Choosing moments to bound the energy of a C₁₂H₁₀ non-Kekulé diradical with one square and one hexagon in the extended Hubbard model

The molecule is C₁₂H₁₀, with the SMILES [CH2]C(=C)c1cc([CH2])c2c(c1)C=C2. Its 12 carbons, numbered in that order, have one π orbital each, and the 13 bonds are 1–2–3, 4–5–6–7, 8–9–10, 11–12, 2–4, 4–10, 6–8, 8–12 and 9–11. The Hamiltonian is H = −t Σ hᵢⱼ + U Σ nᵢ↑nᵢ↓ + V Σ (nᵢ − 1)(nⱼ − 1), where hᵢⱼ = Σσ (c†ᵢσ cⱼσ + h.c.) hops along a bond. Here t = 1, U = 3 and V = 1 on the bonds, so energies are in units of t.

E₀ is the lowest energy of this finite lattice model with 12 π electrons. Which of 11 families of constraints raise a lower bound on it most cheaply?

Bounds are rounded outwards (lower ones down, upper ones up). Unless stated otherwise, gaps and percentages come from the printed numbers.

The Hückel levels are ±2.445, ±1.913, ±1.474, ±1.036, ±0.343 and 0 (twice), so 12 free electrons leave an open shell, with two in the two orbitals at 0, at a total of −14.42. With the interaction, the best determinant found, which breaks spin symmetry with |n↑ − n↓| up to 0.74, gives E₀ ≤ −8.862, and a Lanczos vector of spin 0 over 853,776 determinants gives E₀ ≤ −9.567. Their difference, 0.705, serves as the correlation energy.

A ground state makes the matrix ⟨A†B⟩ positive semidefinite for A, B in any list of operators, and has ⟨A†(Σnᵢ − 12)⟩ = 0, so the least ⟨H⟩ under these conditions is a lower bound. The first list has 1, cᵢσ, nᵢ, nᵢ↑nᵢ↓, cᵢ↑cᵢ↓, the spins Sᵢ and their adjoints. Averaging over spin rotations, particle–hole conjugation and the symmetry (1↔3) leaves 265 unknown moments, and the bound is −14.422, which up to rounding is no better than dropping the interaction. No state has the optimal moments found. They make atom 2 empty, single and double with probabilities p₀ = 0.000, p₁ = 1.000 and p₂ = 0.000, for which Cauchy–Schwarz limits √(⟨h₁₂⟩² + ⟨h₂₃⟩² + ⟨h₂₄⟩²) to √(8p₁)(√p₀ + √p₂) = 0.00, yet they have √(1.316² + 1.316² + 0.715²) = 1.99.

At atom 2 the equations of motion are
  [c₂↑, H] = −c₁↑ − c₃↑ − c₄↑ + 3n₂↓c₂↑ + φc₂↑,
  [n₂↓c₂↑, H] = 3n₂↓c₂↑ + φn₂↓c₂↑ − (n₂↓c₁↑ − S⁻₂c₁↓ + c†₁↓c₂↑c₂↓) − (n₂↓c₃↑ − S⁻₂c₃↓ + c†₃↓c₂↑c₂↓) − (n₂↓c₄↑ − S⁻₂c₄↓ + c†₄↓c₂↑c₂↓),
where φ = (n₁ − 1) + (n₃ − 1) + (n₄ − 1) is the potential of the other atoms.
They suggest some of these 11 candidates, each taken together with adjoints, spin-rotated images and i ↔ j:
- Hubbard operators: nᵢ↓cᵢ↑ on the 12 atoms
- bond hops: c†ᵢσ cⱼσ′ on the 13 bonds
- bond pairs: cᵢσ cⱼσ′ on the 13 bonds
- spin-dressed electrons: Sᶻᵢcⱼ↑ + S⁻ᵢcⱼ↓ on the 13 bonds
- charge-dressed electrons: nᵢcⱼ↑ on the 13 bonds
- assisted hops: Σσ (nᵢ,−σ − ½)c†ᵢσ cⱼσ on the 13 bonds
- spin-dressed Hubbard operators: Sᶻᵢ(nⱼ↓ − ½)cⱼ↑ + S⁻ᵢ(nⱼ↑ − ½)cⱼ↓ on the 13 bonds
- distant charge dressings: nᵢcₖ↑ on the 17 pairs i, k two bonds apart
- distant pairs: cᵢσ cₖσ′ on the 17 pairs i, k two bonds apart
- two-site density matrices: ρ ⪰ 0 on the 13 bonds
- three-site density matrices: ρ ⪰ 0 on the 19 connected triples

Each round tries every candidate left. The table gives the share of the remaining gap that it closes, and in brackets the moments that it adds. Of those that close at least 2% and a third of the round's largest share, the best per added moment is kept. A row ends when its family is kept. We stop after six rounds. Figures for sets whose bounds aren't printed use unrounded values.

candidate | round 1 | round 2 | round 3 | round 4 | round 5 | round 6
Hubbard operators | 31% (81)
bond hops | 67% (357) | 59% (357) | 9% (339) | 8% (321) | 10% (268)
bond pairs | 16% (134) | 0% (134) | 0% (116) | 0% (98) | <0.1% (98) | 0.1% (94)
spin-dressed electrons | 0% (237) | 7% (334) | 37% (530)
charge-dressed electrons | 41% (237) | 70% (334)
assisted hops | 17% (729) | 2% (717) | 0% (647) | 1% (629) | 1% (540) | 4% (540)
spin-dressed Hubbard operators | 0% (272) | 0.4% (334) | 15% (530) | 14% (709) | 15% (638) | 12% (638)
distant charge dressings | 0% (347) | 62% (484) | 38% (720) | 41% (953) | 29% (918) | 23% (918)
distant pairs | 0% (405) | 0% (374) | 0% (374) | 3% (374) | 0% (356) | 0% (310)
two-site density matrices | 14% (12) | 12% (0) | 3% (0) | 0.5% (0) | 0% (0) | 0% (0)
three-site density matrices | 50% (643) | 49% (600) | 28% (512) | 33% (424)

round | added | moments | largest block | seconds for the kept set | E₀ ≥ | gap/correlation energy
1 | Hubbard operators | 346 | 22 | 0.04 | −12.894 | 472%
2 | charge-dressed electrons | 680 | 46 | 0.1 | −10.568 | 142%
3 | spin-dressed electrons | 1210 | 70 | 0.5 | −10.201 | 90%
4 | three-site density matrices | 1634 | 70 | 1.7 | −9.992 | 60%
5 | bond hops | 1902 | 70 | 2.2 | −9.949 | 54%
6 | distant charge dressings | 2820 | 101 | 6.3 | −9.862 | 42%

The distant charge dressings work together with the Hubbard operators: they raise the bound by under 0.001 in round 1, but by 2.065 in round 2. Once the charge-dressed electrons are in, the gain from distant charge dressings falls from 2.065 to 0.381. Leaving one family out of the final set multiplies its gap by 1.85 (Hubbard operators), 1.52 (charge-dressed electrons), 1.83 (spin-dressed electrons), 1.20 (three-site density matrices), 1.02 (bond hops) and 1.29 (distant charge dressings).

Here are some uncertified moments of the optima found, beside the symmetry-averaged trial state's. Spin correlations are left out where the energy needn't fix them yet.

moment | round 1 | round 2 | round 6 | trial state
⟨n₁↑n₁↓⟩ | 0.094 | 0.079 | 0.096 | 0.097
⟨n₂↑n₂↓⟩ | 0.216 | 0.191 | 0.184 | 0.184
⟨n₄↑n₄↓⟩ | 0.240 | 0.184 | 0.186 | 0.189
⟨n₅↑n₅↓⟩ | 0.188 | 0.142 | 0.157 | 0.168
⟨n₆↑n₆↓⟩ | 0.224 | 0.194 | 0.192 | 0.193
⟨h₁₂⟩ | 1.284 | 1.212 | 1.185 | 1.196
⟨h₂₄⟩ | 0.746 | 0.724 | 0.711 | 0.666
⟨h₄₅⟩ | 1.386 | 1.212 | 1.278 | 1.339
⟨h₄,₁₀⟩ | 1.019 | 1.036 | 0.979 | 0.940
⟨h₅₆⟩ | 0.957 | 0.954 | 0.933 | 0.902
⟨S₁·S₂⟩ | – | – | −0.275 | −0.278
⟨S₂·S₄⟩ | – | – | −0.096 | −0.078
⟨S₄·S₅⟩ | – | – | −0.277 | −0.292
⟨S₄·S₁₀⟩ | – | – | −0.172 | −0.149

The mean occupations per one-electron orbital, each rounded on its own, are:

level | round 1 | round 2 | round 6 | trial state
−2.445 | 1.999 | 1.988 | 1.956 | 1.958
−1.913 | 1.997 | 1.961 | 1.943 | 1.937
−1.474 | 1.992 | 1.929 | 1.921 | 1.916
−1.036 | 1.978 | 1.876 | 1.880 | 1.881
−0.343 | 1.849 | 1.515 | 1.662 | 1.714
0.000 | 1.000 | 1.000 | 1.000 | 1.000
0.343 | 0.151 | 0.485 | 0.338 | 0.286
1.036 | 0.022 | 0.124 | 0.120 | 0.118
1.474 | 0.008 | 0.072 | 0.079 | 0.084
1.913 | 0.003 | 0.039 | 0.057 | 0.063
2.445 | 0.001 | 0.012 | 0.045 | 0.042

With the multipliers checked in interval arithmetic, the families kept give −9.862 ≤ E₀ ≤ −9.567. For other values of V, here is the bracket with the first list and Hubbard operators, and the share of it that one more family closes.

V | 0 | 0.375 | 0.75 | 1.5 | 3
E₀ ≤ | −8.142 | −8.617 | −9.156 | −10.666 | −24.075
E₀ ≥ | −9.240 | −10.382 | −11.771 | −15.855 | −29.161
bond hops | 4% | 37% | 53% | 62% | 72%
bond pairs | 0% | 0% | 0% | 0% | 0%
spin-dressed electrons | 58% | 28% | 12% | 3% | 3%
charge-dressed electrons | 14% | 49% | 65% | 72% | 83%
assisted hops | 0% | 1% | 2% | 4% | 1%
spin-dressed Hubbard operators | 19% | 7% | 2% | 0.2% | 2%
distant charge dressings | 8% | 39% | 55% | 68% | 83%
distant pairs | 0% | 0% | 0% | 0% | 0%
two-site density matrices | 0% | 9% | 13% | 12% | 7%
three-site density matrices | 23% | 44% | 50% | 45% | 64%